Completing the square for a well between two plateaus

(a) A particle on the line has H = −d²/dx² + V with V = 4 tanh⁴x + (1/4) tanh²x + (1/2) tanh x (ħ²/2m = 1). E₀ is its lowest energy. Bound E₀ from below by factorizing H, and from above by a trial state.
(b) As in (a), with V = 4 tanh⁴x + tanh²x + (1/2) tanh x.
(c) As in (a), with V = 4 tanh⁴x + 9 tanh²x + (1/2) tanh x.

Bounds are rounded outwards (lower ones down, upper ones up). Gaps, and the percentages by which bounds miss, come from the rounded numbers as printed.

(a) Put t = tanh x ∈ (−1, 1), so that t′ = 1 − t² and V = 4t⁴ + t²/4 + t/2, which tends to 15/4 on the left and 19/4 on the right.

For real W(x), integrating ‖ψ′ + Wψ‖² by parts gives H = A†A + U, with A = d/dx + W and U = V + W′ − W². As A†A ≥ 0, E₀ ≥ inf U, and a number lies under U if the difference can be written with no negative term.

With W = at, U = 4t⁴ + (−a² − a + 1/4)t² + t/2 + a, and inf U is largest near a = 1.10. For W = t,
  W′ = 1 − t² and W² = t²
  U = 4t⁴ − 7t²/4 + t/2 + 1
  U − 1/2 = 4t⁴ − 7t²/4 + t/2 + 1/2 = 4(t² − 1/4)² + (1/4)(t + 1)² ≥ 0
so E₀ ≥ 1/2 = 0.5.

With W = bt³ + at, U = −b²t⁶ + (−2ab − 3b + 4)t⁴ + (−a² − a + 3b + 1/4)t² + t/2 + a, and inf U is largest near a = 0.981 and b = 0.718. For W = 2t³/3 + t,
  W′ = −2t⁴ + t² + 1 and W² = 4t⁶/9 + 4t⁴/3 + t²
  U = −4t⁶/9 + 2t⁴/3 + t²/4 + t/2 + 1
  U − 61/72 = −4t⁶/9 + 2t⁴/3 + t²/4 + t/2 + 11/72 = (t + 1/2)²[(4/9)(t + 1)(1 − t)(t − 1/2)² + 1/2] ≥ 0
so E₀ ≥ 61/72 > 0.8472.

Upper bound. The mean energy of any trial state is at least E₀. Take ψ = φ = e^(−x/6) (sech x)^(3/2), so that ψ′/φ = −3t/2 − 1/6. Averaging over the normalized φ², (n + 3)⟨tⁿ⁺¹⟩ = n⟨tⁿ⁻¹⟩ − (1/3)⟨tⁿ⟩, so ⟨t⟩ = −1/9, ⟨t²⟩ = 7/27 and ⟨t⁴⟩ = 97/729. Then
  kinetic = ⟨9t²/4 + t/2 + 1/36⟩ = 7/12 − 1/18 + 1/36 = 5/9
  potential = ⟨4t⁴ + t²/4 + t/2⟩ = 388/729 + 7/108 − 1/18 = 1579/2916
and E₀ ≤ 5/9 + 1579/2916 = 3199/2916 < 1.0971.

So 0.8472 ≤ E₀ ≤ 1.0971, a gap of 21% of the zero-point energy (1.19). Numerically (uncertified) E₀ ≈ 1.08928. On the same scale the lower bounds 0.5000 and 0.8472 miss it by 50% and 20%, and the upper by 0.66%. In the numerical state, and for the last W, ⟨A†A⟩ makes up 12% of E₀ − 61/72 and ⟨U − 61/72⟩ the other 88%.

(b) Put t = tanh x ∈ (−1, 1), so that t′ = 1 − t² and V = 4t⁴ + t² + t/2, which tends to 9/2 on the left and 11/2 on the right.

With W = at, U = 4t⁴ + (−a² − a + 1)t² + t/2 + a, and inf U is largest near a = 1.25. For W = t,
  W′ = 1 − t² and W² = t²
  U = 4t⁴ − t² + t/2 + 1
  U − 11/15 = 4t⁴ − t² + t/2 + 4/15 = 4(t² − 1/5)² + (3/5)(t + 5/12)² + 1/400 ≥ 0
so E₀ ≥ 11/15 > 0.733.

With W = bt³ + at, U = −b²t⁶ + (−2ab − 3b + 4)t⁴ + (−a² − a + 3b + 1)t² + t/2 + a, and inf U is largest near a = 1.17 and b = 0.684. For W = 3t³/5 + 6t/5,
  W′ = −9t⁴/5 + 3t²/5 + 6/5 and W² = 9t⁶/25 + 36t⁴/25 + 36t²/25
  U = −9t⁶/25 + 19t⁴/25 + 4t²/25 + t/2 + 6/5
  U − 41/40 = −9t⁶/25 + 19t⁴/25 + 4t²/25 + t/2 + 7/40 = (t + 1/2)²[(t − 1/2)²[(9/25)(t + 1)(1 − t) + 11/50] + 89/200] + (11/400)(t + 1)² ≥ 0
so E₀ ≥ 41/40 = 1.025.

Upper bound. Take ψ = φ = e^(−x/6) (sech x)^(5/3), so that ψ′/φ = −5t/3 − 1/6. Averaging over the normalized φ², (n + 10/3)⟨tⁿ⁺¹⟩ = n⟨tⁿ⁻¹⟩ − (1/3)⟨tⁿ⟩, so ⟨t⟩ = −1/10, ⟨t²⟩ = 31/130 and ⟨t⁴⟩ = 4573/39520. Then
  kinetic = ⟨25t²/9 + 5t/9 + 1/36⟩ = 155/234 − 1/18 + 1/36 = 33/52
  potential = ⟨4t⁴ + t² + t/2⟩ = 4573/9880 + 31/130 − 1/20 = 99/152
and E₀ ≤ 33/52 + 99/152 = 2541/1976 < 1.286.

So 1.025 ≤ E₀ ≤ 1.286, a gap of 20% of the zero-point energy (1.33). Numerically (uncertified) E₀ ≈ 1.2793. On the same scale the lower bounds 0.733 and 1.025 miss it by 41% and 19%, and the upper by 0.50%. In the numerical state, and for the last W, ⟨A†A⟩ makes up 9% of E₀ − 41/40 and ⟨U − 41/40⟩ the other 91%.

(c) Put t = tanh x ∈ (−1, 1), so that t′ = 1 − t² and V = 4t⁴ + 9t² + t/2, which tends to 25/2 on the left and 27/2 on the right.

With W = at, U = 4t⁴ + (−a² − a + 9)t² + t/2 + a, and inf U is largest near a = 2.65. For W = 5t/2,
  W′ = 5/2 − 5t²/2 and W² = 25t²/4
  U = 4t⁴ + t²/4 + t/2 + 5/2
  U − 12/5 = 4t⁴ + t²/4 + t/2 + 1/10 = 4(t² − 1/12)² + (11/12)(t + 3/11)² + 2/495 ≥ 0
so E₀ ≥ 12/5 = 2.4.

With W = bt + a, U = 4t⁴ + (−b² − b + 9)t² + (1/2 − 2ab)t + b − a², and inf U is largest near a = 0.0913 and b = 2.74. For W = 11t/4 + 1/12,
  W′ = 11/4 − 11t²/4 and W² = 121t²/16 + 11t/24 + 1/144
  U = 4t⁴ − 21t²/16 + t/24 + 395/144
  U − 261/100 = 4t⁴ − 21t²/16 + t/24 + 479/3600 = 4(t² − 1/6)² + (1/48)(t + 1)² + 1/900 ≥ 0
so E₀ ≥ 261/100 = 2.61.

Upper bound. Take ψ = φ = e^(−x/16) (sech x)^(23/8), so that ψ′/φ = −23t/8 − 1/16. Averaging over the normalized φ², (n + 23/4)⟨tⁿ⁺¹⟩ = n⟨tⁿ⁻¹⟩ − (1/8)⟨tⁿ⟩, so ⟨t⟩ = −1/46, ⟨t²⟩ = 41/276 and ⟨t⁴⟩ = 1747/34224. Then
  kinetic = ⟨529t²/64 + 23t/64 + 1/256⟩ = 943/768 − 1/128 + 1/256 = 235/192
  potential = ⟨4t⁴ + 9t² + t/2⟩ = 1747/8556 + 123/92 − 1/92 = 13093/8556
and E₀ ≤ 235/192 + 13093/8556 < 2.7543.

So 2.6100 ≤ E₀ ≤ 2.7543, a gap of 5.2% of the zero-point energy (2.76). Numerically (uncertified) E₀ ≈ 2.75227. On the same scale the lower bounds 2.4000 and 2.6100 miss it by 13% and 5.2%, and the upper by 0.074%. In the numerical state, and for the last W, ⟨A†A⟩ makes up 4% of E₀ − 261/100 and ⟨U − 261/100⟩ the other 96%.